An electron in a layer with image forces, a magnetic field and a Neumann wall: Temple and Lehmann bounds

In effective atomic units, H = −½ d²/dz² − 0.25/z + 0.125z² acts in the 1D continuum region 0 < z < 3, with ψ = 0 at z = 0 and ∂ψ/∂z = 0 at z = 3. The 1/z term is the attraction to an image charge. A magnetic field B = 0.5 lies in the plane of the walls, and the momentum along them centres its parabola at z = 0. Enclose E, the lowest level.

Bounds, including intermediate ones, are rounded outwards (lower ones down, upper ones up). Gaps and percentages come from the printed numbers.

If E < ρ ≤ E₂, the second level, then (H − E)(H − ρ) ≥ 0. That gives Temple's E ≥ ⟨H⟩ − variance/(ρ − ⟨H⟩) whenever ⟨H⟩ < ρ. A polynomial with one node whose local energy Hψ/ψ is proved to exceed 1.46 shows that E₂ does too. Rounding down, take ρ = 1.4.

Put z = 3x and write ψ = f(x). On 0 < x < 1,
  Hf = [−4x f″ − (6 − 81x³)f]/(72x).
The measure is dx, and f needs f(0) = 0 and f′(1) = 0. The first three basis functions are
  f₁ = 2x − x²,  Hf₁ = −1/18 + (1/12)x + (9/4)x³ − (9/8)x⁴
  f₂ = 3x² − 2x³,  Hf₂ = −1/3 + (5/12)x + (1/6)x² + (27/8)x⁴ − (9/4)x⁵
  f₃ = 4x³ − 3x⁴,  Hf₃ = −(4/3)x + (5/3)x² + (1/4)x³ + (9/2)x⁵ − (27/8)x⁶
i, j | ⟨fᵢ, fⱼ⟩ | ⟨fᵢ, Hfⱼ⟩ | ⟨Hfᵢ, Hfⱼ⟩
1, 1 | 8/15 | 4663/15120 | 86383/362880
1, 2 | 13/30 | 407/1440 | 187969/725760
2, 2 | 13/35 | 89/315 | 22789/73920
1, 3 | 38/105 | 2593/10080 | 1057699/3991680
2, 3 | 9/28 | 271/1008 | 211829/665280
3, 3 | 2/7 | 29537/110880 | 612923/1729728

Alone, f₁ has ⟨H⟩ = 4663/8064 ≈ 0.5782 and variance 0.1120. Subtracting 0.1120/0.8218 ≈ 0.1363 gives E ≥ 0.441.
The 2×2 secular equation 3144960ε² − 6182496ε + 2210045 = 0 has roots 0.46969 and 1.4962 (rounded up), so E ≤ 0.46969. Lehmann's vector, which maximizes the Temple bound, is near
  f = 2f₁ − f₂ = 4x − 5x² + 2x³,
  Hf = 2/9 − (1/4)x − (1/6)x² + (9/2)x³ − (45/8)x⁴ + (9/4)x⁵,
with ⟨H⟩ = 2915/5832 ≈ 0.4998 and variance 0.04119. Subtracting 0.04119/0.9002 ≈ 0.0458 gives E ≥ 0.4540.
The 3×3 secular equation ε³ − 5.76771ε² + 8.16722ε − 2.65992 ≈ 0 has roots 0.46755, 1.4952 and 3.8050 (rounded up), so E ≤ 0.46755. Lehmann's vector is near
  f = 9f₁ − 2f₂ − 3f₃ = 18x − 15x² − 8x³ + 9x⁴,
  Hf = 1/6 + (47/12)x − (16/3)x² + (39/2)x³ − (135/8)x⁴ − 9x⁵ + (81/8)x⁶,
with ⟨H⟩ ≈ 0.4801 and variance 0.01321. Subtracting 0.01321/0.9199 ≈ 0.0144 gives E ≥ 0.4657.

More polynomials close the gap, which is given relative to Δ = E₂ − E ≈ 1.00:
functions | Ritz upper | Temple with Ritz's vector | Lehmann lower | gap/Δ | seconds
1 | 0.58 | 0.44 | 0.44 | 0.14 | 0.002
2 | 0.470 | 0.442 | 0.454 | 0.016 | 0.003
3 | 0.4676 | 0.4603 | 0.4658 | 0.0018 | 0.003
4 | 0.46694 | 0.46678 | 0.46681 | 1.3e-4 | 0.006
6 | 0.46692704 | 0.46692646 | 0.46692662 | 4.2e-7 | 0.008
8 | 0.466927017 | 0.466926997 | 0.466927006 | 1.1e-8 | 0.01

At ρ = 1.4, raising the lower bound from 0.4658 to 0.466927006 closes 63% of the 3-function gap.

The lowest level of H + gz is concave in g, with slope ⟨z⟩. Local-energy bounds put it above 0.483031 at g = 0.01, above 0.450732 at g = −0.01 and below 0.466928 at g = 0. The two chords give 1.6103 ≤ ⟨z⟩ ≤ 1.6196.